Effective mass along ∇z from the ground state's density, in a body-centred tetragonal lattice with space group I4

In the infinite continuum, H = −∇² + (∇²√ρ)/√ρ has ground state √ρ, where

ρ = 1 + 0.3 C₁ + 0.1 C₂
C₁ = cos x cos z + cos y cos z
C₂ = cos(2x + y) sin z + cos(x − 2y) sin z

The coordinates are the phases of the reciprocal basis vectors, in which ∇² = ∂x² + ∂y² + 0.75∂z². For small k along ∇z the lowest band is φ|k|². Bound φ = m/m*, which is also a mean-field condensate's superfluid fraction at this density.

Bounds are rounded outwards (lower ones down, upper ones up). Percentages come from the printed numbers.

For periodic u, the state √ρ exp(iκ(z + u)) has energy κ²J, where J = ⟨ρ|∇(z + u)|²⟩ is a mean over the cell. The best u is exact to order κ², so φ = min J/0.75. Subdividing the cell proves 0.36 ≤ ρ ≤ 1.64, so φ ≥ 0.36. By Cauchy–Schwarz, any conserved current also gives a lower bound. A uniform one gives φ ≥ 1/⟨1/ρ⟩ ≥ 0.94, and straight streamlines (Leggett) the mean of each line's harmonic mean, φ ≥ 0.94. At fixed z, ρ averages to 1, so no u(z) improves on φ ≤ 1.

Any u has a residual r = ∇·ρ∇(z + u), and correcting it would lower J by exactly ⟨r (−∇·ρ∇)⁻¹ r⟩. Replacing ρ there by its extremes puts the minimum between J − R/0.36 and J − R/1.64, where R = ⟨r (−∇²)⁻¹ r⟩. These 15 waves are needed, with −∇²f = tf:

wave | t | mean square
f₁ = cos x sin z + cos y sin z | 1.75 | 1/2
f₂ = cos(2x + y) cos z + cos(x − 2y) cos z | 5.75 | 1/2
f₃ = cos x cos y | 2 | 1/4
f₄ = sin 2z | 3 | 1/2
f₅ = cos 2x + cos 2y | 4 | 1
f₆ = cos x cos y cos 2z | 5 | 1/8
f₇ = cos x cos y sin 2z | 5 | 1/8
f₈ = cos 2x cos 2z + cos 2y cos 2z | 7 | 1/2
f₉ = cos 2x sin 2z + cos 2y sin 2z | 7 | 1/2
f₁₀ = cos 2x cos 2y | 8 | 1/4
f₁₁ = cos(3x + y) + cos(x − 3y) | 10 | 1
f₁₂ = cos 2x cos 2y cos 2z | 11 | 1/8
f₁₃ = cos(3x + y) cos 2z + cos(x − 3y) cos 2z | 13 | 1/2
f₁₄ = cos(3x − y) sin 2z + cos(x + 3y) sin 2z | 13 | 1/2
f₁₅ = cos(4x + 2y) sin 2z + cos(2x − 4y) sin 2z | 23 | 1/2

∇z·∇C₁ = −0.75 f₁ and ∇z·∇C₂ = 0.75 f₂. So u = 0 has r = −0.225 f₁ + 0.075 f₂ and R = 0.225²×(1/2)/1.75 + 0.075²×(1/2)/5.75 ≈ 0.01495, giving 0.944 ≤ φ ≤ 0.988. Next vary u in f₁ and f₂.

−∇·(C₁∇f₁) = (3/4) f₄ + (5/2) f₇ + (7/8) f₉
−∇·(C₂∇f₁) = −(1/2) f₃ − (1/4) f₆ − (3/8) f₈ + f₁₀ + (3/4) f₁₁ − (7/4) f₁₂ − (9/8) f₁₃
−∇·(C₁∇f₂) = (3/2) f₃ + f₅ + (9/4) f₆ + (11/8) f₈ + 3 f₁₀ + (7/4) f₁₁ + (15/4) f₁₂ + (17/8) f₁₃
−∇·(C₂∇f₂) = (3/4) f₄ + (13/4) f₁₄ + (23/8) f₁₅

With coefficients c₁ and c₂, J = 0.75 + 0.225 c₁ − 0.075 c₂ + 0.875 c₁² + 2.875 c₂². Near its minimum, u = −0.13 f₁ + 0.01 f₂ has J ≈ 0.73508 and
r = 0.0025 f₁ + 0.0175 f₂ − 0.011 f₃ + 0.0285 f₄ − 0.003 f₅ − 0.01 f₆ + 0.0975 f₇ − 0.009 f₈ + 0.034125 f₉ + 0.004 f₁₀ + 0.0045 f₁₁ − 0.034 f₁₂ − 0.021 f₁₃ − 0.00325 f₁₄ − 0.002875 f₁₅.
Then R ≈ 0.000543 (its largest parts being 44% from f₇, 25% from f₄ and 15% from f₉), so 0.9780 ≤ φ ≤ 0.9797. The best u has the symmetry of ∇z·∇ρ, and all such waves up to a cutoff give:

symmetrized waves in u | J/0.75 ≤ | φ ≥ | φ ≤ | width/(1 − φ) | time
12 with t ≤ 5.75 | 0.97953 | 0.97895 | 0.97941 | 2.2% | 7 ms
29 with t ≤ 12 | 0.979331 | 0.979235 | 0.979310 | 0.36% | 1 ms
67 with t ≤ 22 | 0.9792937 | 0.9792898 | 0.9792929 | 0.015% | 1 ms
151 with t ≤ 37.75 | 0.97929211 | 0.97929201 | 0.97929209 | 0.00039% | 15 ms

So 1.02114579 ≤ m*/m ≤ 1.02114588. Second order in ρ − 1 gives 1 − 0.01495/0.75, which is provably too high, by about 3.7% of 1 − φ. Along ∇x, φ lies in [0.9845, 0.9846], so that direction is lighter.

Changing the modulation gives:

ρ | second order | certified φ
1 + 0.15 C₁ + 0.05 C₂ | 0.9950 | [0.9949, 0.9950]
1 + 0.1 C₂ | 0.9993 | [0.9993, 0.9994]
1 + 0.3 C₁ | 0.9807 | [0.9800, 0.9801]